Randomly cut springs in a harmonic diamond lattice: the zero-point energy

Atoms of mass 1 on an infinite diamond lattice move in three dimensions. A spring along the unit vector d costs ½K(d·(x_i − x_j))², with K = 2 to first neighbours (2 springs per atom) and K = 1 to second neighbours (6 springs per atom). Independently, with probability 1/5, each spring is removed.
Bound the quantum ground-state energy per atom, e, with ħ = 1.

Bounds and ranges, including those in percent, are rounded outwards (lower ends down, upper ends up). Gaps and other percentages come from the printed bounds.

Let ξ = 1 or 0 be the factor on a spring's stiffness, so that ξ_k = ⟨ξᵏ⟩ = 0.8 for every k ≥ 1. With D the force-constant matrix in mass-weighted coordinates, e = ½ tr √D per atom. This is 3.7393 to 3.7401 if every ξ = 1, and 0 if every ξ = 0. It is jointly concave in the ξ's and, as a trace norm, jointly convex in their square roots. By Jensen's inequality, the uniform crystal with ξ = 0.8 gives e ≤ 3.346, and that with ξ = 0.64 = ⟨√ξ⟩² gives e ≥ 2.991. The latter is also the energy of two pure domains, up to rounding.

At most μ₀ = 3 modes per atom can have ω > 0. The moments μ_k = tr Dᵏ per atom are sums over closed walks on the springs. Staying on one has the weight K(1/m_i + 1/m_j), and stepping to another at the same atom ±K/m times the cosine of their angle. Using one spring j times brings a factor ξ_j:
μ₁ = 20ξ₁ = 16
μ₂ = 56ξ₂ + (316/3)ξ₁² = 8416/75
μ₃ = 176ξ₃ + 856ξ₁ξ₂ + (3518/9)ξ₁³ = 999872/1125
μ₄ = 608ξ₄ + (10432/3)ξ₁ξ₃ + (42886/27)ξ₂² + (181780/27)ξ₁²ξ₂ + (21365/27)ξ₁⁴ = 25311328/3375

Now 2e sums ω over the modes, and μ_k sums ω²ᵏ. By Hölder's inequality, e ≤ ½√(μ₀μ₁) ≤ 3.4642 and e ≥ ½√(μ₁³/μ₂) ≥ 3.0208. Polynomials that are nonnegative for ω ≥ 0 and have no odd power beyond ω, summed over the modes, do better:
(ω − 1.5)²(ω − 3)²(ω² + 9ω + 24.75) = ω⁶ − 27ω⁴ + 379.6875ω² − 820.125ω + 501.1875 ≥ 0, so 1640.25e ≤ 501.1875μ₀ + 379.6875μ₁ − 27μ₂ + μ₃, or e ≤ 3.3151.
ω(ω − 2)²(ω − 3)²(31ω³ + 310ω² + 1111ω + 1500) = 31ω⁸ − 842ω⁶ + 8623ω⁴ − 50004ω² + 54000ω ≥ 0, so 108000e ≥ 50004μ₁ − 8623μ₂ + 842μ₃ − 31μ₄, or e ≥ 3.2250.

Such polynomials with n double roots need the moments up to μ_2n, and the best roots are Gauss nodes. The moments are exact, from an expansion in the fluctuations of ξ with the listed number of terms.
n | μ_2n/μ_(2n−1) | terms | e ≥ | e ≤ | gap/upper bound | seconds from n − 1 to n
2 | 8.44 | 12570 | 3.227 | 3.314 | 2.6% | 0.02
3 | 9.02 | 321198 | 3.2715 | 3.2993 | 0.84% | 0.7
In all, 3.2715 ≤ e ≤ 3.2993.

The random mixture lies 9.3% to 10.3% above two pure domains. At other probabilities, with n = 3:
probability | μ₁ | μ₂ | e ≥ | e ≤ | excess over domains
0.1 | 18 | 135.72 | 3.5070 | 3.5285 | 4.1% to 4.9%
0.25 | 15 | 101.25 | 3.146 | 3.179 | 12.1% to 13.4%
0.5 | 10 | 163/3 | 2.414 | 2.492 | 29.0% to 33.3%
0.75 | 5 | 247/12 | 1.399 | 1.445 | 49.6% to 54.6%
0.9 | 2 | 499/75 | 0.6022 | 0.6065 | 61.0% to 62.2%